The lowest band of a two-dimensional electron in a reversing magnetic field

H = −∂²/∂x² + (−i∂/∂y − A(x))² acts in the continuum plane. The field B = A′ is −2 for x < 0, 1 for 0 < x < 0.5, −2 for 0.5 < x < 1.5 and 1 for x > 1.5, and A(0) = 0. Enclose E, the bottom of the spectrum.

Bounds are rounded outwards (lower ones down, upper ones up), and the least values of G and the parabolas' minima are rounded down. Gaps come from the printed numbers.

Here A = −2x, x, −2x + 1.5 and x − 3 in turn. For ψ = e^(iky)f(x), the potential for f is (A − k)², with lowest level E(k). The commutator of the two velocities gives H ≥ −B ≥ −1. Dropping the field altogether gives 0.

From above, take f = 5 + 4x − x² on −1 < x < 5, and 0 elsewhere.
x | ∫f² | ∫f′² | ∫Af² | ∫A²f²
−1 to 0 | 46/5 | 76/3 | 73/15 | 424/105
0 to 0.5 | 2821/160 | 37/6 | 9289/1920 | 22639/13440
0.5 to 1.5 | 5041/80 | 13/3 | −3527/96 | 280417/6720
1.5 to 5 | 27097/160 | 217/6 | −110789/1920 | 222607/1920
The best k is ⟨A⟩ ≈ −0.3269, with energy 0.2778 + 0.6304 − 0.1069, so E ≤ 0.802.

At k = −0.5, for any continuous F, expanding ∫(f′ + Ff)² ≥ 0 bounds E(k) by the least of G = F′ − F² + (A + 0.5)².
x | F | G | least
below 0 | −1.02 + 1.6x | 0.8096 + 1.264x + 1.44x² | 0.532
0 to 0.25 | −1.02 + 1.36x | 0.5696 + 3.7744x − 0.8496x² | 0.569
0.25 to 0.5 | −0.79 + 0.44x | 0.0659 + 1.6952x + 0.8064x² | 0.540
0.5 to 0.75 | −0.83 + 0.52x | 3.8311 − 7.1368x + 3.7296x² | 0.576
0.75 to 1 | −0.92 + 0.64x | 3.7936 − 6.8224x + 3.5904x² | 0.552
1 to 1.25 | −0.92 + 0.64x | 3.7936 − 6.8224x + 3.5904x² | 0.561
1.25 to 1.5 | −0.52 + 0.32x | 4.0496 − 7.6672x + 3.8976x² | 0.555
1.5 to 1.75 | −0.04 | 6.2484 − 5x + x² | 0.560
1.75 to 2 | −0.6 + 0.32x | 6.21 − 4.616x + 0.8976x² | 0.568
2 to 2.25 | −1 + 0.52x | 5.77 − 3.96x + 0.7296x² | 0.553
2.25 to 2.5 | −1.27 + 0.64x | 5.2771 − 3.3744x + 0.5904x² | 0.531
2.5 to 2.75 | −1.57 + 0.76x | 4.5451 − 2.6136x + 0.4224x² | 0.552
2.75 to 3 | −1.68 + 0.8x | 4.2276 − 2.312x + 0.36x² | 0.531
3 to 3.25 | −1.8 + 0.84x | 3.85 − 1.976x + 0.2944x² | 0.537
3.25 to 3.5 | −1.8 + 0.84x | 3.85 − 1.976x + 0.2944x² | 0.534
above 3.5 | −2.01 + 0.9x | 3.1099 − 1.382x + 0.19x² | 0.596
So E(−0.5) ≥ 0.531, against an uncertified estimate of 0.694.

Outside −5.5 ≤ k ≤ 4.5, |A − k| ≥ 4 for 0 ≤ x ≤ 1.5. Any zero of A − k then has 2.5 magnetic lengths of uniform field on each side. Cut out with Neumann ends, that oscillator starts above 0.98|B|, and the potential is higher everywhere else, so E(k) ≥ 0.98. In between, E(k) − k² is a minimum of functions linear in k, so it's concave and lies above its chords. Fine step potentials bound E(k) at each node:
k | E(k) ≥ | parabola below E back to the last node (rounded) | its minimum
−5.5 | 21.265 | – | –
−1 | 0.831 | k² + 1.9591k + 1.7901 | 0.831 at −1
−0.6 | 0.698 | k² + 1.2675k + 1.0985 | 0.696 at −0.63
−0.5 | 0.693 | k² + 1.0500k + 0.9680 | 0.692 at −0.53
−0.3 | 0.712 | k² + 0.8950k + 0.8905 | 0.690 at −0.45
0 | 0.791 | k² + 0.5633k + 0.7910 | 0.711 at −0.28
0.4 | 0.927 | k² − 0.0600k + 0.7910 | 0.790 at 0.03
1 | 0.998 | k² − 1.281667k + 1.279667 | 0.868 at 0.64
1.8 | 0.999 | k² − 2.7988k + 2.7968 | 0.838 at 1.40
2.7 | 0.999 | k² − 4.5000k + 5.8590 | 0.796 at 2.25
3.6 | 0.999 | k² − 6.3000k + 10.7190 | 0.796 at 3.15
4.5 | 0.999 | k² − 8.1000k + 17.1990 | 0.796 at 4.05
The weakest stretch, −0.5 to −0.3, gives E ≥ 0.690.

Finite elements at k = −0.506 give E ≤ 0.69375. Adding nodes where the bound is weakest, with each E(k) bounded to five places:
nodes | weakest k | lower | gap/max abs(B) | seconds
2 | 0.51 | −15 | 7.8 | 0.9
4 | −0.69 | −1.9 | 1.3 | 1
7 | 1.85 | 0.27 | 0.21 | 2
11 | −0.61 | 0.681 | 0.0064 | 4
16 | −0.51 | 0.69363 | 6.0e-5 | 5
With 16 nodes, the parabolas stay above the unrounded upper bound outside [−0.53, −0.49], so any minimizing k lies there.

At k = −0.506, ⟨x⟩ ≈ 1.84, ⟨(A − k)²⟩ ≈ 0.397 and E″ ≈ 0.97, and the regions hold 0.0267, 0.0605, 0.2737 and 0.6391 of the state (uncertified). The band dips at least 0.306 below the bulk Landau level 1.